Raising a lower bound with dressed operators: one Be–N σ and one π bond and one unpaired electron of BeN at 1.80 Å

BeN, with its nuclei 1.80 Å apart along z. We keep 5 electrons in 5 atom-centred combinations of ROHF/cc-pVDZ orbitals of the doublet, and freeze the other 6. They are 1 = s(Be), 2 = p(N→Be), 3 = px(Be), 4 = px(N), 5 = py(N).

Let a_p and b_p remove an up and a down electron from orbital p, and E_pq = a_p†a_q + b_p†b_q. Then H = Σ h_pq E_pq + ½ Σ (pq|rs) (E_pq E_rs − δ_qr E_ps) is defined by these rounded integrals, with h_pq = h_qp and (pq|rs) = (qp|rs) = (rs|pq). Any others are set to zero. That can drop small repulsion integrals, apart from their mean field, which we add to h. With that and the rounding, this H is only a model of the active space. Energies are in millihartree.
h11 = −1506, h22 = −2462, h33 = −1285, h44 = −2308, h55 = −2289, h12 = −123, h34 = −61
(11|11) = 379, (11|22) = 310, (11|33) = 357, (11|44) = 281, (11|55) = 287, (22|22) = 786, (22|33) = 265, (22|44) = 648, (22|55) = 628, (33|33) = 366, (33|44) = 252, (33|55) = 251, (44|44) = 680, (44|55) = 591, (55|55) = 635
(12|12) = 10, (13|13) = 79, (14|14) = 3, (15|15) = 10, (24|24) = 42, (25|25) = 40, (34|34) = 4, (35|35) = 2, (45|45) = 32
(11|12) = 18, (22|12) = −27, (22|34) = −6, (33|12) = 14, (33|34) = −4, (44|12) = −25, (44|34) = −7, (55|12) = −22, (55|34) = −5
(12|34) = 3, (13|14) = 3, (13|23) = 2, (13|24) = 10, (15|25) = 3

E₀ is the lowest energy of this finite-basis H for 5 electrons with total spin 1/2. ⟨H⟩ is linear in the moments γ_pq = ⟨E_pq⟩ and Γ(pq|rs) = ⟨E_pq E_rs⟩ − δ_qr γ_ps, the spin-free one- and two-electron reduced density matrices (RDMs). As H is real, we can take the state to be real, with γ_pq = γ_qp and Γ(pq|rs) = Γ(rs|pq) = Γ(qp|sr). Minimizing ⟨H⟩ over all values of the moments that meet a chosen set of necessary conditions is a semidefinite program, and gives a lower bound (the variational 2-RDM method, or bootstrap).

Our operators are the excitations E_pq, the triplet excitations M_pq = √6 b_p†a_q, the singlet pairs S_pq = b_q a_p + b_p a_q, the triplet pairs T_pq = √6 a_q a_p, the hole pairs S† and T†, and c_p = √2 a_p and c†. The square roots only clear fractions. Averaging a state over all directions of its spin leaves γ and Γ unchanged, so we always do so, for trial states too. Then γ and Γ determine the averages of our operators' products, through ⟨a_p†a_q⟩ = γ_pq/2, ⟨a_p†b_r†b_s a_q⟩ = [2Γ(pq|rs) + Γ(ps|rq)]/6 and ⟨a_p†a_r†a_s a_q⟩ = [Γ(pq|rs) − Γ(ps|rq)]/6, and the same with a and b exchanged.

The N-representability conditions that we impose are:
- Sum rules, two for the number of electrons and one for the total spin: Σ γ_pp = 5, Σ_r Γ(pq|rr) = 4γ_pq and Σ Γ(pq|qp) = −4.
- The square O†O has ⟨O†O⟩ ≥ 0 for every real combination O of the operators in a chosen basis, so that their moment matrix ⟨A†B⟩ is positive semidefinite. It has a block for each type of operator, and the constant 1 counts as type E. Complete blocks give the P (S, T), Q (S†, T†) and G (E, M) conditions.

For a cubic operator O, the three-body terms cancel in the anticommutator {O†, O} = O†O + OO†, which we take as its square. So ⟨{O†, O}⟩ ≥ 0 is one more condition on the same moments (Erdahl). Cubic operators in the basis get blocks of their own, with entries ⟨{A†, B}⟩. The blocks Ec and Ma hold the products E_pq c_r (spin 1/2) and M_pq a_r (spin 3/2), and if complete they give the T2 condition. Sc and Ta hold S_pq c_r (spin 1/2) and T_pq a_r (spin 3/2), and give T1. Not all are independent, as S_pq c_r + S_qr c_p + S_rp c_q = 0.

This H is small enough to diagonalize, so we do that first. To make a trial state, we take the main kets of the exact lowest state, and optimize and round their amplitudes. This trial state, which we don't normalize, gives an upper bound. In its kets, pq creates the singlet pair a_p†b_q† + a_q†b_p†, pp creates a_p†b_p†, and a lone p creates a_p†.
ψ = 50|12 44 5⟩ + 49|12 34 5⟩ + 47|11 44 5⟩ + 38|22 34 5⟩ + 27|22 44 5⟩ + 19|11 34 5⟩ + 15|22 33 5⟩ + 9|12 33 5⟩ + 9|12 45 3⟩ + 9|13 24 5⟩ + 8|22 45 3⟩ − 7|11 22 5⟩ − 6|33 44 5⟩ + 5|25 34 1⟩ + 5|25 44 1⟩ + 4|11 45 3⟩ + 2|11 33 5⟩
Its energy is U ≈ −6454.372. The orbitals hold 0.97, 1.03, 0.59, 1.41 and 1.00 electrons. By the gap we mean U minus the lower bound, and by a gain or loss a rise or fall of the lower bound. We also use E₀ to judge our progress and decide when to stop.

We start with every linear and quadratic operator in the basis. The bound is then −6467.46.

The solver's cost grows with the size of the moment matrix, so here we add dressed operators: fixed combinations of up to 6 terms, each of which takes only one row. To find candidates, we take the matrix that each cubic block would have if it were complete, as 1 − θ times its value at the minimizer plus θ times its value in ψ. We search it for small submatrices with a negative eigenvalue, and round the lowest eigenvectors of the most promising. There are three ways to use each: imposing only its own square, adding it to the basis as one operator, so that it can mix with the others in its block, and adding each of its terms separately. Each way includes the one before. At each step we try each candidate as one operator, and keep the one that gains most. Afterwards we compare the three ways for the winner and a random sample of the others. Choices are made before rounding, and ties or very near ties are broken arbitrarily. Gains, losses and computed bounds follow from the rounded gaps, so a very small gain or loss shows as zero. Moments, matrix entries, weights and other diagnostics are each rounded from unrounded values, so they can disagree in the last digits, or show as zero when small. Numbers are computed in floating point unless they are called proved. Proved bounds are rounded outwards, and the windows between them come from the printed numbers. By the minimizer we mean the optimal moments, taken near their analytic centre if they aren't unique.

The dual solution is a certificate: it writes ⟨H⟩ as the bound plus nonnegative terms, such as weighted squares. A term's slack is its value in ψ, so the slacks add up to the gap and show where the bound, or ψ, falls short. In a tight certificate, an operator's square can therefore have a large weight only if the operator nearly annihilates ψ. A certificate's split into squares isn't unique, so squares that we quote in different places can come from different splits. If a square averages to −v at the minimizer, forcing it up to zero should raise the bound by about kv²/2, where k is its stiffness. A new operator often gains more than that, since it allows other squares too. One extra solve gives the stiffness of every square: 1/k = gᵀ(∇²Φ)⁻¹g, where g is the gradient of that average with respect to the independent moments, and Φ = −μ Σ log det is the interior-point solver's barrier, summed over the blocks and scalar inequalities, at the central path's point with μ = gap/200.

Step 1. The gap is 13.09. We try 11 candidates, and show 5.
Slack in each block or other part of the certificate, leaving out any that rounds to zero: E 5.8, M 2.8, S 1.2, S† 2.1, T 0.5, T† 0.7.
The off-diagonal moments that lower the minimizer's energy most, relative to ψ, are Γ(25|52) = −0.74 (−0.63 in ψ; coefficient 40 in ⟨H⟩, counting every term with this moment), Γ(45|54) = −0.93 (−0.87 in ψ; coefficient 32 in ⟨H⟩) and Γ(13|13) = −0.065 (−0.045 in ψ; coefficient 79 in ⟨H⟩).
The minimizer has Γ(25|52) = −0.736 (−0.63 in ψ; coefficient 40 in ⟨H⟩), γ55 = 1.032, Γ(11|22) = 0.66, Γ(11|55) = 1.01, Γ(12|21) = 0.63, Γ(15|51) = −0.35 and Γ(22|55) = 1.06. For O = E52c1 − 0.6 E51c2,
⟨{O†, O}⟩ = [2γ55 + Γ(11|22) − Γ(11|55) + 2Γ(25|52)] + 0.36[2γ55 + Γ(11|22) + 2Γ(15|51) − Γ(22|55)] − 1.2[Γ(12|21) − γ55 − Γ(15|51) − Γ(25|52)] = 0.24 + 0.35 − 0.82 = −0.23, against 0.049 in ψ.
θ | O | ⟨{O†, O}⟩ | in ψ | k | kv²/2 | gain from its square | as one operator | as separate terms
0 | E52c1 − 0.6 E51c2 | −0.23 | 0.049 | 100 | 2.6 | 1.87 | 1.87 | 1.89
0 | M41a2 + 0.7 M31a2 | −0.12 | 0.064 | 120 | 0.86 | 0.94 | 0.94 | 0.94
0.7 | S25c1 − 0.7 S15c2 + 0.6 S45c3 − 0.3 S35c4 | −0.32 | 0.013 | 96 | 4.9 | 3.10 | 3.10 | 4.45
0 | S15c2 + 0.6 S12c5 | −0.088 | 0.017 | 650 | 2.5 | 1.88 | 1.88 | 2.09
0 | T12a3 − 0.5 T12a4 | −0.082 | 0.016 | 200 | 0.67 | 0.74 | 0.74 | 0.95
We keep S25c1 − 0.7 S15c2 + 0.6 S45c3 − 0.3 S35c4. To see why S25c1 and S15c2 go together, note that S25c1|12 34 5⟩ = S15c2|12 34 5⟩ and S25c1|25 34 1⟩ = −2 S15c2|12 34 5⟩. In ψ, |12 34 5⟩ and |25 34 1⟩ have amplitudes 49 and 5, so they cancel in S25c1 − 0.8 S15c2. Its square averages to 0.071 in ψ, against 0.42 for S25c1 alone.

Step 2. The gap is 9.99. We try 15 candidates, and show 5.
Terms with most slack, taking at most one from each block: the square of E11 + 0.82 E33 + 0.44 E21 − 1.44 + … with weight 216 has 2.6; the square of M11 + 0.88 M21 + 0.64 M43 − 0.59 M12 + … with weight 16 has 1.2; the square of S45† + 0.3 S35† with weight 24 has 0.9.
The minimizer has Γ(15|51) = −0.26 (−0.36 in ψ; coefficient 10 in ⟨H⟩) and γ55 = 1.013 (1.000 in ψ). For A = T12a5 and B = T34a5,
⟨{A†, A}⟩ = 6 − 3γ11 − 3γ22 − 3γ55 + Γ(11|22) + Γ(11|55) − Γ(12|21) − Γ(15|51) + Γ(22|55) − Γ(25|52) = −0.034
⟨{A†, B}⟩ = Γ(13|24) − Γ(14|23) = −0.05, ⟨{B†, B}⟩ = 6 − 3γ33 − 3γ44 − 3γ55 + Γ(33|44) + Γ(33|55) − Γ(34|43) − Γ(35|53) + Γ(44|55) − Γ(45|54) = 0.13
So O = A + 0.3B has ⟨{O†, O}⟩ = −0.052, against 0.023 in ψ.
θ | O | ⟨{O†, O}⟩ | in ψ | k | kv²/2 | gain from its square | as one operator | as separate terms
0.7 | E25c5 + 0.9 E15c5 | −0.044 | 0 | 180 | 0.17 | 0.18 | 0.18 | 0.18
0 | M11a2 − 0.3 M31a3 + 0.3 M31a4 + 0.3 M41a3 − 0.1 M52a5 | −0.11 | 0.024 | 390 | 2.4 | 1.46 | 1.46 | 1.51
0 | S45c1 − 0.6 S35c2 + 0.3 S24c5 − 0.3 S45c2 − 0.2 S14c5 + 0.2 S15c3 | −0.18 | 0.071 | 120 | 1.9 | 1.48 | 1.48 | 1.55
0 | S35c4 + 0.7 S34c5 | −0.063 | 0.017 | 430 | 0.85 | 0.73 | 1.11 | 1.21
0 | T12a5 + 0.3 T34a5 | −0.052 | 0.023 | 180 | 0.24 | 0.28 | 0.28 | 0.28
We keep S45c1 − 0.6 S35c2 + 0.3 S24c5 − 0.3 S45c2 − 0.2 S14c5 + 0.2 S15c3.

Step 3. The gap is 8.51. We try 10 candidates, and show 6.
Slack by part: E 5.0, M 1.6, S 0.5, S† 0.2, T† 0.3, Sc 0.9.
Off the diagonal, the energy is lowered most by Γ(25|52) = −0.73 (−0.63 in ψ; coefficient 40 in ⟨H⟩), Γ(13|13) = −0.066 (−0.045 in ψ; coefficient 79 in ⟨H⟩) and Γ(12|55) = 0.914 (0.892 in ψ; coefficient −44 in ⟨H⟩).
The minimizer has γ11 = 0.993 (0.969 in ψ) and γ34 = 0.735 (0.762 in ψ; coefficient −122 in ⟨H⟩). For A = T12a3 and B = T12a4,
⟨{A†, A}⟩ = 6 − 3γ11 − 3γ22 − 3γ33 + Γ(11|22) + Γ(11|33) − Γ(12|21) − Γ(13|31) + Γ(22|33) − Γ(23|32) = −0.03
⟨{A†, B}⟩ = −3γ34 + Γ(11|34) − Γ(13|41) + Γ(22|34) − Γ(23|42) = 0.06, ⟨{B†, B}⟩ = 6 − 3γ11 − 3γ22 − 3γ44 + Γ(11|22) + Γ(11|44) − Γ(12|21) − Γ(14|41) + Γ(22|44) − Γ(24|42) = 0.04
So O = A − 0.6B has ⟨{O†, O}⟩ = −0.088, against 0.018 in ψ.
θ | O | ⟨{O†, O}⟩ | in ψ | k | kv²/2 | gain from its square | as one operator | as separate terms
0 | M41a2 + 0.6 M31a2 + 0.1 M11a4 | −0.062 | 0.037 | 95 | 0.18 | 0.19 | 0.19 | 0.20
0.7 | M11a2 + 0.3 M41a3 − 0.23 M31a3 + 0.2 M31a4 − 0.1 M42a4 − 0.1 M52a5 | −0.093 | 0.022 | 240 | 1.0 | 0.80 | 0.80 | 0.89
0 | S23c1 − 0.8 S24c1 − 0.7 S11c3 + 0.7 S11c4 − 0.6 S22c4 | −0.29 | 0.048 | 29 | 1.2 | 0.96 | 0.96 | 0.97
0.7 | S23c1 − 0.9 S24c1 − 0.5 S11c3 + 0.5 S11c4 − 0.5 S13c2 − 0.5 S22c4 | −0.27 | 0.024 | 34 | 1.2 | 0.90 | 0.90 | 1.12
0.7 | S23c1 − 0.9 S24c1 − 0.7 S11c3 + 0.7 S11c4 − 0.5 S22c4 | −0.28 | 0.039 | 29 | 1.1 | 0.90 | 0.90 | 0.97
0 | T12a3 − 0.6 T12a4 | −0.088 | 0.018 | 130 | 0.50 | 0.43 | 0.43 | 0.44
We keep S23c1 − 0.8 S24c1 − 0.7 S11c3 + 0.7 S11c4 − 0.6 S22c4. Note that S22c4|22 44 5⟩ = S11c4|11 44 5⟩. These kets have amplitudes 27 and 47 in ψ, so they cancel in S22c4 − 0.57 S11c4. Its square averages to 0.31 in ψ, against 1.0 for S22c4 alone.

Step 4. The gap is 7.55. We try 12 candidates, and show 4.
The minimizer has Γ(13|23) = −0.049 (−0.026 in ψ; coefficient 4 in ⟨H⟩) and γ11 = 0.985 (0.969 in ψ). For A = S22c1, B = S33c1, C = S33c2 and D = S44c2,
⟨{A†, A}⟩ = 8 − 4γ11 − 8γ22 + 4Γ(11|22) + 4Γ(22|22) = −0.01
⟨{A†, B}⟩ = 4Γ(23|23) = −0.10, ⟨{B†, B}⟩ = 8 − 4γ11 − 8γ33 + 4Γ(11|33) + 4Γ(33|33) = 1.35
⟨{A†, C}⟩ = −4Γ(13|23) = 0.19, ⟨{B†, C}⟩ = −4γ12 + 4Γ(12|33) = −1.64, ⟨{C†, C}⟩ = 8 − 4γ22 − 8γ33 + 4Γ(22|33) + 4Γ(33|33) = 2.30
⟨{A†, D}⟩ = −4Γ(14|24) = −0.14, ⟨{B†, D}⟩ = 0, ⟨{C†, D}⟩ = 4Γ(34|34) = 0.58, ⟨{D†, D}⟩ = 8 − 4γ22 − 8γ44 + 4Γ(22|44) + 4Γ(44|44) = 1.27
So O = A − 0.5B − 0.5C + 0.3D has ⟨{O†, O}⟩ = −0.15, against 0.015 in ψ.
θ | O | ⟨{O†, O}⟩ | in ψ | k | kv²/2 | gain from its square | as one operator | as separate terms
0.7 | M11a2 + 0.4 M21a2 + 0.3 M32a3 + 0.3 M41a3 + 0.16 M42a3 − 0.04 M52a5 | −0.077 | 0.023 | 130 | 0.39 | 0.32 | 0.32 | 0.40
0 | S22c1 − 0.5 S33c1 − 0.5 S33c2 + 0.3 S44c2 | −0.15 | 0.015 | 87 | 1.0 | 0.76 | 0.76 | 0.86
0 | S22c1 − 0.8 S33c1 − 0.7 S33c2 + 0.5 S44c1 + 0.4 S23c4 | −0.27 | 0.025 | 39 | 1.4 | 1.05 | 1.05 | 1.18
0 | T12a3 − 0.3 T12a4 | −0.047 | 0.014 | 140 | 0.15 | 0.14 | 0.14 | 0.15
We keep S22c1 − 0.8 S33c1 − 0.7 S33c2 + 0.5 S44c1 + 0.4 S23c4. Note that S23c4|12 34 5⟩ = −0.5 S44c1|11 44 5⟩ and S23c4|13 24 5⟩ = −0.5 S44c1|11 44 5⟩. In ψ, |12 34 5⟩, |13 24 5⟩ and |11 44 5⟩ have amplitudes 49, 9 and 47, so they cancel in S23c4 + 0.62 S44c1. Its square averages to 0.26 in ψ, against 0.82 for S23c4 alone.

Step 5. The gap is 6.50. We try 12 candidates, and show 5.
Terms with most slack: the square of E11 + 0.84 E33 + 0.4 E21 − 1.39 + … with weight 193 has 1.7; the square of M11 + 0.91 M21 − 0.68 M12 + 0.56 M43 + … with weight 15 has 0.9.
The minimizer has Γ(12|21) = 0.607 (0.588 in ψ; coefficient 10 in ⟨H⟩) and γ11 = 0.959 (0.969 in ψ). For A = M11a2, B = M32a3 and C = M52a5,
⟨{A†, A}⟩ = 3γ11 − 3Γ(11|11) − Γ(11|22) − 2Γ(12|21) = 0.035
⟨{A†, B}⟩ = Γ(11|33) + 2Γ(13|31) = −0.27, ⟨{B†, B}⟩ = 3γ33 − Γ(22|33) − 2Γ(23|32) − 3Γ(33|33) = 1.31
⟨{A†, C}⟩ = Γ(11|55) + 2Γ(15|51) = 0.39, ⟨{B†, C}⟩ = −Γ(33|55) − 2Γ(35|53) = −0.55, ⟨{C†, C}⟩ = 3γ55 − Γ(22|55) − 2Γ(25|52) − 3Γ(55|55) = 3.29
So O = A + 0.2B − 0.1C has ⟨{O†, O}⟩ = −0.044, against 0.044 in ψ.
θ | O | ⟨{O†, O}⟩ | in ψ | k | kv²/2 | gain from its square | as one operator | as separate terms
0 | M11a2 + 0.2 M32a3 − 0.1 M52a5 | −0.044 | 0.044 | 180 | 0.17 | 0.12 | 0.12 | 0.14
0.7 | M11a2 + 0.2 M41a3 + 0.17 M32a3 − 0.14 M31a3 − 0.1 M42a4 − 0.06 M52a5 | −0.073 | 0.017 | 230 | 0.61 | 0.40 | 0.40 | 0.43
0.7 | M11a2 + 0.3 M32a3 + 0.24 M41a3 − 0.15 M31a3 − 0.05 M52a5 | −0.075 | 0.021 | 180 | 0.51 | 0.37 | 0.37 | 0.37
0 | M11a2 + 0.3 M32a3 + 0.3 M41a3 − 0.2 M31a3 | −0.060 | 0.029 | 170 | 0.31 | 0.23 | 0.23 | 0.27
0 | T12a3 + 0.5 T12a4 | −0.037 | 0.016 | 140 | 0.10 | 0.10 | 0.10 | 0.12
We keep M11a2 + 0.2 M41a3 + 0.17 M32a3 − 0.14 M31a3 − 0.1 M42a4 − 0.06 M52a5. Note that M11a2|13 24 5⟩ = M42a4|12 34 5⟩. These kets have amplitudes 9 and 49 in ψ, so they cancel in M11a2 − 0.18 M42a4. Its square averages to 0.041 in ψ, against 0.083 for M11a2 alone.

Step 6. The gap is 6.10. We try 9 candidates, and show 5.
Slack by part: E 2.6, M 1.3, S 0.3, S† 0.4, Ma 0.2, Sc 1.3.
Off the diagonal, the energy is lowered most by Γ(25|52) = −0.73 (−0.63 in ψ; coefficient 40 in ⟨H⟩), Γ(13|31) = −0.360 (−0.337 in ψ; coefficient 79 in ⟨H⟩), Γ(45|54) = −0.91 (−0.87 in ψ; coefficient 32 in ⟨H⟩) and Γ(24|42) = −0.799 (−0.782 in ψ; coefficient 42 in ⟨H⟩).
The minimizer has γ22 = 1.065 (1.033 in ψ) and γ12 = 0.871 (0.892 in ψ; coefficient −246 in ⟨H⟩). For A = S22c1, B = S11c2 and C = S34c2,
⟨{A†, A}⟩ = 8 − 4γ11 − 8γ22 + 4Γ(11|22) + 4Γ(22|22) = 0.022
⟨{A†, B}⟩ = 4γ12 − 4Γ(11|12) − 4Γ(12|22) = −0.048, ⟨{B†, B}⟩ = 8 − 8γ11 − 4γ22 + 4Γ(11|11) + 4Γ(11|22) = 0.06
⟨{A†, C}⟩ = −2Γ(13|24) − 2Γ(14|23) = −0.22, ⟨{B†, C}⟩ = 4Γ(13|14) = −0.08, ⟨{C†, C}⟩ = 4 − 2γ22 − 2γ33 − 2γ44 + Γ(22|33) + Γ(22|44) + 2Γ(33|44) + 2Γ(34|43) = 2.04
So O = A + 0.6B + 0.1C has ⟨{O†, O}⟩ = −0.047, against 0.021 in ψ.
θ | O | ⟨{O†, O}⟩ | in ψ | k | kv²/2 | gain from its square | as one operator | as separate terms
0 | E15c5 + E25c5 | −0.036 | 0 | 120 | 0.08 | 0.06 | 0.06 | 0.06
0 | M21a2 + 0.9 M11a2 + 0.5 M32a3 + 0.4 M41a3 − 0.2 M32a4 − 0.1 M51a5 | −0.064 | 0.047 | 32 | 0.07 | 0.05 | 0.09 | 0.15
0 | M21a2 + 0.9 M11a2 + 0.4 M32a3 + 0.3 M41a3 − 0.1 M51a5 | −0.047 | 0.048 | 35 | 0.04 | 0.03 | 0.09 | 0.15
0 | S22c1 + 0.7 S11c2 + 0.4 S34c2 − 0.3 S44c1 + 0.2 S34c1 | −0.091 | 0.011 | 35 | 0.14 | 0.14 | 0.14 | 0.26
0 | S22c1 + 0.6 S11c2 + 0.1 S34c2 | −0.047 | 0.021 | 57 | 0.06 | 0.07 | 0.08 | 0.11
We keep S22c1 + 0.7 S11c2 + 0.4 S34c2 − 0.3 S44c1 + 0.2 S34c1. Note that S34c2|12 34 5⟩ = S44c1|11 44 5⟩ and S34c2|12 45 3⟩ = −0.5 S44c1|11 44 5⟩. In ψ, |12 34 5⟩, |12 45 3⟩ and |11 44 5⟩ have amplitudes 49, 9 and 47, so they cancel in S34c2 − 0.95 S44c1. Its square averages to 0.39 in ψ, against 2.0 for S34c2 alone.

Step 7. The gap is 5.96. We try 14 candidates, and show 5.
The minimizer has Γ(25|52) = −0.746 (−0.63 in ψ; coefficient 40 in ⟨H⟩), γ55 = 1.004, Γ(11|22) = 0.674, Γ(11|55) = 0.968, Γ(12|21) = 0.572, Γ(15|51) = −0.240 and Γ(22|55) = 1.06. For O = E52c1 − 0.5 E51c2,
⟨{O†, O}⟩ = [2γ55 + Γ(11|22) − Γ(11|55) + 2Γ(25|52)] + 0.25[2γ55 + Γ(11|22) + 2Γ(15|51) − Γ(22|55)] − [Γ(12|21) − γ55 − Γ(15|51) − Γ(25|52)] = 0.222 + 0.286 − 0.554 = −0.046, against 0.065 in ψ.
θ | O | ⟨{O†, O}⟩ | in ψ | k | kv²/2 | gain from its square | as one operator | as separate terms
0 | E52c1 − 0.5 E51c2 | −0.046 | 0.065 | 39 | 0.04 | 0.03 | 0.03 | 0.03
0 | M11a2 + 0.4 M42a3 + 0.3 M32a4 + 0.3 M41a3 − 0.1 M52a5 | −0.014 | 0.042 | 130 | 0.01 | 0.01 | 0.06 | 0.10
0 | S55c1 − S55c2 | −0.068 | 0 | 6.2 | 0.01 | 0.01 | 0.02 | 0.11
0.7 | S45c1 + 0.7 S25c3 − 0.45 S35c2 − 0.4 S15c4 − 0.4 S45c2 + 0.23 S15c3 | −0.092 | 0.019 | 69 | 0.29 | 0.28 | 0.36 | 0.54
0 | T23a5 − 0.94 T14a5 + 0.3 T13a5 + 0.15 T24a5 | −0.011 | 0.029 | 64 | <0.01 | 0.00 | 0.00 | 0.00
We keep S45c1 + 0.7 S25c3 − 0.45 S35c2 − 0.4 S15c4 − 0.4 S45c2 + 0.23 S15c3.

Step 8. The gap is 5.60. We try 13 candidates, and show 6.
The minimizer has Γ(25|52) = −0.74 (−0.63 in ψ; coefficient 40 in ⟨H⟩). For A = S25c1 and B = S12c5,
⟨{A†, A}⟩ = 4 − 2γ11 − 2γ22 − 2γ55 + Γ(11|22) + Γ(11|55) + 2Γ(22|55) + 2Γ(25|52) = 0.217
⟨{A†, B}⟩ = −2 + γ11 + γ22 + γ55 − Γ(11|22) − Γ(12|21) + Γ(15|51) − Γ(22|55) − Γ(25|52) = −0.766, ⟨{B†, B}⟩ = 4 − 2γ11 − 2γ22 − 2γ55 + 2Γ(11|22) + Γ(11|55) + 2Γ(12|21) + Γ(22|55) = 2.49
So O = A + 0.3B has ⟨{O†, O}⟩ = −0.019, against 0.043 in ψ.
θ | O | ⟨{O†, O}⟩ | in ψ | k | kv²/2 | gain from its square | as one operator | as separate terms
0 | E52c1 − 0.4 E51c2 + 0.2 E51c1 − 0.2 E52c2 | −0.059 | 0.10 | 32 | 0.06 | 0.02 | 0.02 | 0.03
0 | M21a2 − 0.3 M32a4 − 0.3 M42a3 + 0.2 M32a3 − 0.2 M51a5 − 0.1 M42a4 | −0.025 | 0.057 | 110 | 0.03 | 0.02 | 0.02 | 0.07
0 | M21a2 − 0.3 M42a3 − 0.25 M32a4 − 0.23 M42a4 − 0.2 M51a5 | −0.015 | 0.061 | 88 | 0.01 | 0.00 | 0.00 | 0.06
0 | S25c1 + 0.3 S12c5 | −0.019 | 0.043 | 360 | 0.06 | 0.02 | 0.14 | 0.17
0 | S25c1 − 0.5 S15c2 | −0.039 | 0.065 | 120 | 0.09 | 0.03 | 0.10 | 0.17
0 | T12a5 + T34a5 | −0.012 | 0.0045 | 100 | 0.01 | 0.00 | 0.00 | 0.00
We keep S25c1 + 0.3 S12c5.

Step 9. The gap is 5.46. We try 12 candidates, and show 5.
The minimizer has Γ(35|54) = −0.23 (−0.29 in ψ; coefficient 0 in ⟨H⟩) and Γ(45|54) = −0.905 (−0.871 in ψ; coefficient 32 in ⟨H⟩). For A = E45c2, B = E35c1, C = E35c2 and D = E31c5,
⟨{A†, A}⟩ = 2γ44 − Γ(22|44) + Γ(22|55) + 2Γ(45|54) = 0.688
⟨{A†, B}⟩ = −Γ(12|43) = −0.955, ⟨{B†, B}⟩ = 2γ33 − Γ(11|33) + Γ(11|55) + 2Γ(35|53) = 1.640
⟨{A†, C}⟩ = 2γ34 − Γ(22|34) + 2Γ(35|54) = 0.218, ⟨{B†, C}⟩ = −Γ(12|33) + Γ(12|55) = 0.402, ⟨{C†, C}⟩ = 2γ33 − Γ(22|33) + Γ(22|55) + 2Γ(35|53) = 1.42
⟨{A†, D}⟩ = −Γ(13|42) = 0.39, ⟨{B†, D}⟩ = −γ33 − Γ(13|31) + Γ(15|51) − Γ(35|53) = −0.51, ⟨{C†, D}⟩ = −Γ(13|32) + Γ(15|52) = −0.17, ⟨{D†, D}⟩ = 2γ33 + Γ(11|55) + 2Γ(13|31) − Γ(33|55) = 0.88
So O = A + 0.6B − 0.3C − 0.1D has ⟨{O†, O}⟩ = −0.034, against 0.075 in ψ.
θ | O | ⟨{O†, O}⟩ | in ψ | k | kv²/2 | gain from its square | as one operator | as separate terms
0 | E45c2 + 0.6 E35c1 − 0.3 E35c2 − 0.1 E31c5 | −0.034 | 0.075 | 55 | 0.03 | 0.03 | 0.03 | 0.03
0 | M21a2 + 0.3 M11a2 + 0.3 M32a3 − 0.25 M42a3 − 0.2 M32a4 − 0.12 M51a5 | −0.013 | 0.029 | 110 | 0.01 | 0.00 | 0.03 | 0.05
0.7 | M11a5 + 0.98 M33a5 + 0.9 M22a5 + 0.76 M44a5 | −0.012 | 0.0035 | 120 | 0.01 | 0.01 | 0.01 | 0.03
0 | S44c3 − 0.3 S11c3 + 0.3 S22c3 + 0.2 S23c1 | −0.053 | 0.011 | 53 | 0.07 | 0.05 | 0.07 | 0.09
0.7 | T12a5 + 0.9 T34a5 | −0.012 | 0.0045 | 120 | 0.01 | 0.00 | 0.00 | 0.00
We keep S44c3 − 0.3 S11c3 + 0.3 S22c3 + 0.2 S23c1.

Step 10. The gap is 5.39. We try 10 candidates, and show 6.
The minimizer has Γ(35|53) = 0.00 (−0.09 in ψ; coefficient 2 in ⟨H⟩) and γ22 = 1.047 (1.033 in ψ). For A = T23a5, B = T14a5, C = T24a5 and D = T13a5,
⟨{A†, A}⟩ = 6 − 3γ22 − 3γ33 − 3γ55 + Γ(22|33) + Γ(22|55) − Γ(23|32) − Γ(25|52) + Γ(33|55) − Γ(35|53) = 1.344
⟨{A†, B}⟩ = Γ(12|43) − Γ(13|42) = 1.3480, ⟨{B†, B}⟩ = 6 − 3γ11 − 3γ44 − 3γ55 + Γ(11|44) + Γ(11|55) − Γ(14|41) − Γ(15|51) + Γ(44|55) − Γ(45|54) = 1.581
⟨{A†, C}⟩ = −3γ34 + Γ(22|34) − Γ(23|42) + Γ(34|55) − Γ(35|54) = −0.123, ⟨{B†, C}⟩ = −3γ12 + Γ(12|44) + Γ(12|55) − Γ(14|42) − Γ(15|52) = 0.541, ⟨{C†, C}⟩ = 6 − 3γ22 − 3γ44 − 3γ55 + Γ(22|44) + Γ(22|55) − Γ(24|42) − Γ(25|52) + Γ(44|55) − Γ(45|54) = 1.81
⟨{A†, D}⟩ = −3γ12 + Γ(12|33) + Γ(12|55) − Γ(13|32) − Γ(15|52) = −0.507, ⟨{B†, D}⟩ = −3γ34 + Γ(11|34) − Γ(13|41) + Γ(34|55) − Γ(35|54) = −0.171, ⟨{C†, D}⟩ = Γ(12|34) − Γ(14|32) = 0.74, ⟨{D†, D}⟩ = 6 − 3γ11 − 3γ33 − 3γ55 + Γ(11|33) + Γ(11|55) − Γ(13|31) − Γ(15|51) + Γ(33|55) − Γ(35|53) = 0.98
So O = A − 0.9B + 0.3C + 0.1D has ⟨{O†, O}⟩ = −0.021, against 0.047 in ψ.
θ | O | ⟨{O†, O}⟩ | in ψ | k | kv²/2 | gain from its square | as one operator | as separate terms
0 | E45c5 + 0.5 E35c5 | −0.0087 | 0 | 250 | 0.01 | 0.02 | 0.02 | 0.02
0 | M21a2 + 0.3 M32a3 − 0.24 M42a3 − 0.2 M32a4 − 0.1 M51a5 | −0.021 | 0.023 | 220 | 0.05 | 0.07 | 0.07 | 0.14
0 | S55c2 − 0.8 S55c1 | −0.069 | 0 | 11 | 0.03 | 0.03 | 0.07 | 0.14
0 | S24c1 − 0.8 S13c2 − 0.7 S14c2 + 0.3 S11c3 − 0.3 S22c4 | −0.11 | 0.003 | 25 | 0.15 | 0.16 | 0.21 | 0.33
0 | S24c1 − 0.5 S14c2 + 0.3 S11c3 + 0.2 S12c3 | −0.052 | 0.0071 | 82 | 0.11 | 0.13 | 0.14 | 0.18
0 | T23a5 − 0.9 T14a5 + 0.3 T24a5 + 0.1 T13a5 | −0.021 | 0.047 | 47 | 0.01 | 0.01 | 0.01 | 0.02
We keep S24c1 − 0.8 S13c2 − 0.7 S14c2 + 0.3 S11c3 − 0.3 S22c4.

Step 11. The gap is 5.18. We try 9 candidates, and show 5.
The minimizer has γ12 = 0.879 (0.892 in ψ; coefficient −246 in ⟨H⟩) and Γ(12|55) = 0.904 (0.892 in ψ; coefficient −44 in ⟨H⟩). For A = S55c1 and B = S55c2,
⟨{A†, A}⟩ = 8 − 4γ11 − 8γ55 + 4Γ(11|55) + 4Γ(55|55) = 0.03
⟨{A†, B}⟩ = −4γ12 + 4Γ(12|55) = 0.097, ⟨{B†, B}⟩ = 8 − 4γ22 − 8γ55 + 4Γ(22|55) + 4Γ(55|55) = 0.03
So O = A − B has ⟨{O†, O}⟩ = −0.13, against 0 in ψ.
θ | O | ⟨{O†, O}⟩ | in ψ | k | kv²/2 | gain from its square | as one operator | as separate terms
0.7 | E15c5 + E25c5 | −0.037 | 0 | 150 | 0.10 | 0.13 | 0.13 | 0.13
0 | E54c1 − 0.7 E53c2 + 0.6 E52c3 − 0.6 E53c1 + 0.4 E54c2 − 0.3 E51c4 | −0.16 | 0.17 | 6.8 | 0.09 | 0.06 | 0.06 | 0.09
0.7 | M11a5 + 0.92 M33a5 + 0.89 M22a5 + 0.72 M44a5 | −0.015 | 0.0043 | 140 | 0.02 | 0.03 | 0.03 | 0.06
0 | S55c1 − S55c2 | −0.13 | 0 | 10 | 0.08 | 0.13 | 0.15 | 0.23
0 | T12a3 − 0.4 T12a4 | −0.0091 | 0.015 | 120 | <0.01 | 0.01 | 0.01 | 0.01
We keep S55c1 − S55c2.

Step 12. The gap is 5.03. We try 12 candidates, and show 5.
The minimizer has Γ(35|54) = −0.23 (−0.29 in ψ; coefficient 0 in ⟨H⟩) and Γ(44|55) = 1.386 (1.413 in ψ). For A = S35c4, B = S45c3, C = S33c5 and D = S44c5,
⟨{A†, A}⟩ = 4 − 2γ33 − 2γ44 − 2γ55 + Γ(33|44) + 2Γ(33|55) + 2Γ(35|53) + Γ(44|55) = 1.057
⟨{A†, B}⟩ = −2 + γ33 + γ44 + γ55 − Γ(33|55) + Γ(34|43) − Γ(35|53) − Γ(44|55) − Γ(45|54) = 0.400, ⟨{B†, B}⟩ = 4 − 2γ33 − 2γ44 − 2γ55 + Γ(33|44) + Γ(33|55) + 2Γ(44|55) + 2Γ(45|54) = 0.177
⟨{A†, C}⟩ = 2γ34 − 2Γ(33|34) + 2Γ(35|54) = 0.757, ⟨{B†, C}⟩ = 2γ34 − 2Γ(33|34) − 2Γ(34|55) − 2Γ(35|54) = 0.190, ⟨{C†, C}⟩ = 8 − 8γ33 − 4γ55 + 4Γ(33|33) + 4Γ(33|55) = 1.80
⟨{A†, D}⟩ = 2γ34 − 2Γ(34|44) − 2Γ(34|55) − 2Γ(35|54) = −0.741, ⟨{B†, D}⟩ = 2γ34 − 2Γ(34|44) + 2Γ(35|54) = −0.174, ⟨{C†, D}⟩ = 4Γ(34|34) = 0.61, ⟨{D†, D}⟩ = 8 − 8γ44 − 4γ55 + 4Γ(44|44) + 4Γ(44|55) = 1.74
So O = A − B − 0.5C + 0.5D has ⟨{O†, O}⟩ = −0.12, against 0.24 in ψ.
θ | O | ⟨{O†, O}⟩ | in ψ | k | kv²/2 | gain from its square | as one operator | as separate terms
0 | E54c1 + 0.6 E52c3 − 0.6 E53c2 − 0.4 E53c1 − 0.3 E51c4 | −0.074 | 0.068 | 22 | 0.06 | 0.05 | 0.05 | 0.05
0 | M33a4 − 0.75 M21a4 − 0.7 M12a4 − 0.26 M11a3 − 0.16 M54a5 + 0.14 M53a5 | −0.013 | 0.093 | 46 | <0.01 | 0.00 | 0.00 | 0.00
0 | S35c4 − S45c3 − 0.4 S25c1 − 0.4 S33c5 + 0.4 S44c5 + 0.3 S15c2 | −0.15 | 0.13 | 2.9 | 0.03 | 0.03 | 0.11 | 0.15
0 | S35c4 − S45c3 − 0.5 S33c5 + 0.5 S44c5 | −0.12 | 0.24 | 2.0 | 0.01 | 0.01 | 0.12 | 0.15
0.7 | S55c4 + 0.7 S55c3 | −0.030 | 0 | 11 | <0.01 | 0.01 | 0.06 | 0.07
We keep S35c4 − S45c3 − 0.5 S33c5 + 0.5 S44c5.

Step 13. The gap is 4.91. We try 8 candidates, and show 5.
The minimizer has γ22 = 1.045 (1.033 in ψ) and γ34 = 0.749 (0.762 in ψ; coefficient −122 in ⟨H⟩). For A = T12a3 and B = T12a4,
⟨{A†, A}⟩ = 6 − 3γ11 − 3γ22 − 3γ33 + Γ(11|22) + Γ(11|33) − Γ(12|21) − Γ(13|31) + Γ(22|33) − Γ(23|32) = −0.011
⟨{A†, B}⟩ = −3γ34 + Γ(11|34) − Γ(13|41) + Γ(22|34) − Γ(23|42) = 0.023, ⟨{B†, B}⟩ = 6 − 3γ11 − 3γ22 − 3γ44 + Γ(11|22) + Γ(11|44) − Γ(12|21) − Γ(14|41) + Γ(22|44) − Γ(24|42) = 0.05
So O = A − 0.4B has ⟨{O†, O}⟩ = −0.021, against 0.015 in ψ.
θ | O | ⟨{O†, O}⟩ | in ψ | k | kv²/2 | gain from its square | as one operator | as separate terms
0.7 | M33a5 + 0.97 M11a5 + 0.86 M22a5 + 0.74 M44a5 − 0.05 M34a5 − 0.05 M43a5 | −0.013 | 0.0045 | 120 | 0.01 | 0.01 | 0.01 | 0.03
0 | S55c4 + 0.8 S55c3 | −0.050 | 0 | 9.4 | 0.01 | 0.02 | 0.10 | 0.11
0.7 | S55c4 + 0.8 S55c3 + 0.3 S44c3 + 0.1 S13c2 + 0.1 S22c4 | −0.061 | 0.0033 | 10 | 0.02 | 0.02 | 0.11 | 0.19
0 | S44c1 − 0.9 S34c2 − 0.8 S33c2 − 0.7 S33c1 | −0.079 | 0.033 | 48 | 0.15 | 0.14 | 0.19 | 0.24
0 | T12a3 − 0.4 T12a4 | −0.021 | 0.015 | 130 | 0.03 | 0.03 | 0.03 | 0.03
We keep S44c1 − 0.9 S34c2 − 0.8 S33c2 − 0.7 S33c1.

Step 14. The gap is 4.72. We try 11 candidates, and show 6.
Terms with most slack: the square of E11 + 0.81 E33 + 0.38 E21 − 1.37 + … with weight 202 has 1.6; the square of M23 − 0.6 M24 − 0.57 M14 + 0.4 M13 + … with weight 10 has 0.41.
θ | O | ⟨{O†, O}⟩ | in ψ | k | kv²/2 | gain from its square | as one operator | as separate terms
0 | M11a2 − 0.3 M31a3 + 0.3 M31a4 + 0.3 M41a3 − 0.1 M52a5 | −0.023 | 0.024 | 830 | 0.22 | 0.22 | 0.23 | 0.25
0.7 | M11a5 + 0.93 M33a5 + 0.87 M22a5 + 0.7 M44a5 − 0.06 M34a5 − 0.06 M43a5 | −0.035 | 0.0073 | 140 | 0.09 | 0.09 | 0.09 | 0.13
0 | S55c3 + S55c4 + 0.6 S22c3 − 0.5 S12c4 + 0.3 S22c4 − 0.2 S11c3 | −0.10 | 0.021 | 7.7 | 0.04 | 0.04 | 0.06 | 0.31
0 | S55c3 + 0.8 S55c4 | −0.034 | 0 | 10 | 0.01 | 0.01 | 0.04 | 0.09
0.7 | S22c1 + 0.5 S55c2 − 0.3 S33c2 − 0.24 S33c1 + 0.2 S44c2 | −0.049 | 0.0051 | 87 | 0.10 | 0.12 | 0.20 | 0.23
0 | T12a5 + 0.8 T34a5 | −0.0049 | 0.0054 | 320 | <0.01 | 0.01 | 0.01 | 0.01
We keep M11a2 − 0.3 M31a3 + 0.3 M31a4 + 0.3 M41a3 − 0.1 M52a5.

Step 15. The gap is 4.49. We try 10 candidates, and show 5.
Slack by part: E 2.08, M 0.47, S 0.33, S† 0.27, Ma 0.36, Sc 0.98.
Off the diagonal, the energy is lowered most by Γ(25|52) = −0.69 (−0.63 in ψ; coefficient 40 in ⟨H⟩), Γ(45|54) = −0.91 (−0.87 in ψ; coefficient 32 in ⟨H⟩) and Γ(13|13) = −0.055 (−0.045 in ψ; coefficient 79 in ⟨H⟩).
θ | O | ⟨{O†, O}⟩ | in ψ | k | kv²/2 | gain from its square | as one operator | as separate terms
0 | E25c5 + 0.7 E15c5 | −0.0017 | 0 | 600 | <0.01 | 0.00 | 0.00 | 0.00
0.7 | M33a5 + 0.93 M11a5 + 0.82 M22a5 + 0.77 M44a5 | −0.016 | 0.0042 | 130 | 0.02 | 0.02 | 0.02 | 0.04
0 | M33a5 + 0.9 M11a5 + 0.8 M22a5 + 0.7 M44a5 | −0.018 | 0.020 | 100 | 0.02 | 0.02 | 0.02 | 0.04
0 | S55c4 + 0.5 S44c3 + 0.5 S55c3 − 0.3 S33c4 − 0.1 S12c3 + 0.1 S22c4 | −0.032 | 0.0023 | 24 | 0.01 | 0.02 | 0.10 | 0.22
0.7 | S55c4 + 0.5 S55c3 + 0.4 S44c3 + 0.2 S13c2 − 0.2 S33c4 + 0.1 S22c4 | −0.031 | 0.0017 | 24 | 0.01 | 0.02 | 0.10 | 0.24
We keep S55c4 + 0.5 S55c3 + 0.4 S44c3 + 0.2 S13c2 − 0.2 S33c4 + 0.1 S22c4.

Step 16. The gap is 4.39. We try 10 candidates, and show 4.
θ | O | ⟨{O†, O}⟩ | in ψ | k | kv²/2 | gain from its square | as one operator | as separate terms
0.7 | S22c1 + 0.6 S55c1 + 0.5 S11c2 + 0.23 S34c2 − 0.2 S33c1 − 0.07 S34c1 | −0.025 | 0.0012 | 120 | 0.04 | 0.05 | 0.06 | 0.17
0.7 | S22c1 + 0.8 S55c1 + 0.7 S11c2 + 0.2 S34c2 − 0.15 S33c1 | −0.028 | 0.0042 | 65 | 0.03 | 0.03 | 0.06 | 0.16
0 | S45c3 + 0.7 S25c1 − 0.4 S15c2 − 0.4 S35c4 | −0.026 | 0.019 | 150 | 0.05 | 0.03 | 0.10 | 0.10
0 | S44c1 − 0.8 S34c2 − 0.7 S33c2 + 0.6 S24c3 − 0.5 S33c1 | −0.033 | 0.027 | 72 | 0.04 | 0.04 | 0.09 | 0.10
We keep S45c3 + 0.7 S25c1 − 0.4 S15c2 − 0.4 S35c4.

Step 17. The gap is 4.29. We try 13 candidates, and show 6.
θ | O | ⟨{O†, O}⟩ | in ψ | k | kv²/2 | gain from its square | as one operator | as separate terms
0 | E52c3 − 0.5 E51c4 + 0.4 E51c3 + 0.4 E54c1 − 0.16 E53c2 | −0.033 | 0.083 | 62 | 0.03 | 0.01 | 0.01 | 0.02
0 | M33a4 − 0.4 M12a4 − 0.3 M21a4 − 0.3 M43a4 + 0.1 M53a5 − 0.1 M54a5 | −0.011 | 0.042 | 100 | 0.01 | 0.01 | 0.01 | 0.01
0 | S25c1 − 0.6 S15c2 + 0.5 S45c3 − 0.3 S11c5 + 0.3 S22c5 − 0.2 S35c4 | −0.071 | 0.077 | 15 | 0.04 | 0.01 | 0.06 | 0.06
0 | S13c2 − 0.8 S22c3 − 0.6 S23c1 + 0.44 S11c3 + 0.34 S12c4 | −0.035 | 0.030 | 68 | 0.04 | 0.05 | 0.12 | 0.27
0 | S25c3 − 0.5 S15c4 + 0.5 S45c1 + 0.4 S15c3 − 0.2 S35c2 | −0.040 | 0.075 | 68 | 0.05 | 0.02 | 0.11 | 0.19
0 | S25c3 − 0.6 S15c4 + 0.4 S15c3 + 0.2 S45c1 | −0.026 | 0.072 | 77 | 0.03 | 0.01 | 0.11 | 0.19
We keep S13c2 − 0.8 S22c3 − 0.6 S23c1 + 0.44 S11c3 + 0.34 S12c4.

Step 18. The gap is 4.17. We try 11 candidates, and show 5.
θ | O | ⟨{O†, O}⟩ | in ψ | k | kv²/2 | gain from its square | as one operator | as separate terms
0 | E52c1 + 0.5 E51c1 − 0.5 E51c2 − 0.5 E52c2 | −0.047 | 0.10 | 19 | 0.02 | 0.01 | 0.01 | 0.01
0.7 | E25c5 + 0.8 E15c5 | −0.0011 | 0 | 940 | <0.01 | 0.00 | 0.00 | 0.00
0 | S25c3 − 0.5 S15c4 + 0.5 S45c1 + 0.4 S15c3 − 0.2 S35c2 | −0.044 | 0.075 | 65 | 0.06 | 0.03 | 0.13 | 0.16
0 | S25c1 − 0.5 S15c2 − 0.3 S11c5 + 0.3 S22c5 | −0.050 | 0.12 | 15 | 0.02 | 0.01 | 0.08 | 0.09
0.7 | S11c2 − 0.8 S24c3 + 0.7 S22c1 − 0.7 S44c1 + 0.63 S34c2 + 0.4 S33c2 | −0.038 | 0.0038 | 54 | 0.04 | 0.05 | 0.10 | 0.17
We keep S25c3 − 0.5 S15c4 + 0.5 S45c1 + 0.4 S15c3 − 0.2 S35c2.

With 18 dressed operators, the bound is −6458.41 and the gap is 4.04. We stop here to keep the program small. The operators' squares alone would leave a gap of 5.02, and their separate terms (45 operators) would leave 3.38.
For comparison, a greedy search with up to 18 plain operators, which also adds many operators at once and prunes them, picks these, with the gap after each: S12c5 and S15c2 → 11.00; S34c5 and S35c4 → 8.64; S13c4, S22c1, S33c1, S33c2, S34c2 and S44c1 → 6.86; T12a3 and T12a4 → 5.81; S55c1 → 5.61; S44c5 → 5.48; S22c5 → 5.32. It takes two more steps, to a gap of 5.21 with 17 operators added in all, but we undo them because they gain less per operator than this search's threshold for a last step, about 1.5% of the gap. For the dressed operators the threshold was 0.5%, so the comparison isn't on equal terms.

Completing every cubic block would leave a gap of 2.940.

The sum-of-squares certificate for the conditions that we chose, rounded to rational numbers and verified in exact arithmetic, proves E₀ ≥ −6458.42. These are some of its main squares:
weight | operator | slack
188 | E11 + 0.81 E33 + 0.41 E21 − 1.29 + … | 1.63
46 | S13 + 0.44 S24 − 0.41 S14 − 0.38 S23 | 0.19
36 | S33 − 0.49 S34 + 0.36 S11 − 0.3 S12 + … | 0.10
29 | E13 + 0.56 E24 + 0.42 E31 + 0.34 E41 + … | 0.20
14 | S12† + 0.74 S11† + 0.67 S22† + 0.14 S44† + … | 0.08
6.1 | M12 − 0.98 M21 − 0.9 M11 − 0.69 M43 + … | 0.19
The operator S24 − S14 takes an electron from the antibonding combination of p(N→Be) and s(Be), φ2 − φ1 (where φ_p is orbital p), which holds only 0.11 electrons. So its square averages to only 0.10 in ψ, against 0.56 for S24 alone.

With the trial state, we have proved −6458.42 ≤ E₀ ≤ −6454.37, a window of 4.05. Our earlier diagonalization gave E₀ ≈ −6454.55, so the lower bound is off by 3.87 and the upper by 0.18.